Euler–Rayleigh sums for a finite-range well in three dimensions

(a) A particle in three dimensions has H = p² − λv, with ħ = 1, v = 3 − r³ for r < 1 and v = 0 beyond. Enclose the coupling λ₁ above which it has a negative level with angular momentum ℓ = 1. Also bound the next such coupling λ₂ with the same symmetry.
(b) As in (a), with v = 4 − r³ in place of 3 − r³.

Bounds are rounded outwards (lower ones down, upper ones up). Gaps and percentages come from the rounded numbers as printed.

(a) Writing ψ = rYf(r), with Y a spherical harmonic, makes f a radial function in 5 dimensions, with ∇²f = f″ + 4f′/r and weight r⁴. At zero energy f ∝ 1/r³ outside, so f′(1) = −3f(1). The regular solution of −∇²f = λvf is Σ(−λ)ᵏfₖ, with f₀ = 1, and each rⁿ in vfₖ puts rⁿ⁺²/((n + 2)(n + 5)) into fₖ₊₁. With cₖ = fₖ(1) + fₖ′(1)/3, Σ(−λ)ᵏcₖ is entire of order ½ and equals Π(1 − λ/λⱼ). Newton's identities give sₖ = Σλⱼ⁻ᵏ, and sₖ^(−1/k) < λ₁ < sₖ₋₁/sₖ.

Order 1:
  f₁ = 3r²/10 − r⁵/40
  c₁ = 1/2 − 1/15 = 13/30
  s₁ = c₁ = 13/30
so λ₁ ≥ 2.3.

Order 2:
  f₂ = 9r⁴/280 − 3r⁷/560 + r¹⁰/5200
  c₂ = 3/40 − 1/56 + 1/1200 = 487/8400
  s₂ = c₁s₁ − 2c₂ = 169/900 − 487/4200 = 181/2520
so λ₁ ≥ 3.73 and λ₁ ≤ 6.04.

Order 3:
  f₃ = r⁶/560 − r⁹/2240 + 3r¹²/91000 − r¹⁵/1404000
  c₃ = 3/560 − 1/560 + 3/18200 − 1/234000 = 6113/1638000
  s₃ = c₁s₂ − c₂s₁ + 3c₃ = 2353/75600 − 6331/252000 + 6113/546000 = 4829/280800
so λ₁ ≥ 3.874 and λ₁ ≤ 4.177.

So 3.874 ≤ λ₁ ≤ 4.177, a gap of 7.8% of λ₁ itself. Numerically (uncertified) λ₁ ≈ 3.9006. On the same scale the lower bounds 2.300, 3.730 and 3.874 miss it by 41%, 4.4% and 0.68%, and the upper bounds 6.040 and 4.177 by 55% and 7.1%.

Removing the first term from s₂, which works best, gives λ₂ ≥ (181/2520 − 1/4.177²)^(−1/2) ≥ 8.3, against about 14.7 (uncertified).

(b) Order 1:
  f₁ = 2r²/5 − r⁵/40
  c₁ = 2/3 − 1/15 = 3/5
  s₁ = c₁ = 3/5
so λ₁ ≥ 1.66.

Order 2:
  f₂ = 2r⁴/35 − r⁷/140 + r¹⁰/5200
  c₂ = 2/15 − 1/42 + 1/1200 = 309/2800
  s₂ = c₁s₁ − 2c₂ = 9/25 − 309/1400 = 39/280
so λ₁ ≥ 2.67 and λ₁ ≤ 4.31.

Order 3:
  f₃ = 4r⁶/945 − r⁹/1260 + r¹²/22750 − r¹⁵/1404000
  c₃ = 4/315 − 1/315 + 1/4550 − 1/234000 = 2279/234000
  s₃ = c₁s₂ − c₂s₁ + 3c₃ = 117/1400 − 927/14000 + 2279/78000 = 2543/54600
so λ₁ ≥ 2.779 and λ₁ ≤ 2.991.

So 2.779 ≤ λ₁ ≤ 2.991, a gap of 7.6% of λ₁ itself. Numerically (uncertified) λ₁ ≈ 2.7976. On the same scale the lower bounds 1.660, 2.670 and 2.779 miss it by 41%, 4.6% and 0.66%, and the upper bounds 4.310 and 2.991 by 54% and 6.9%.

Removing the first term from s₂, which works best, gives λ₂ ≥ (39/280 − 1/2.991²)^(−1/2) ≥ 6, against about 10.7 (uncertified).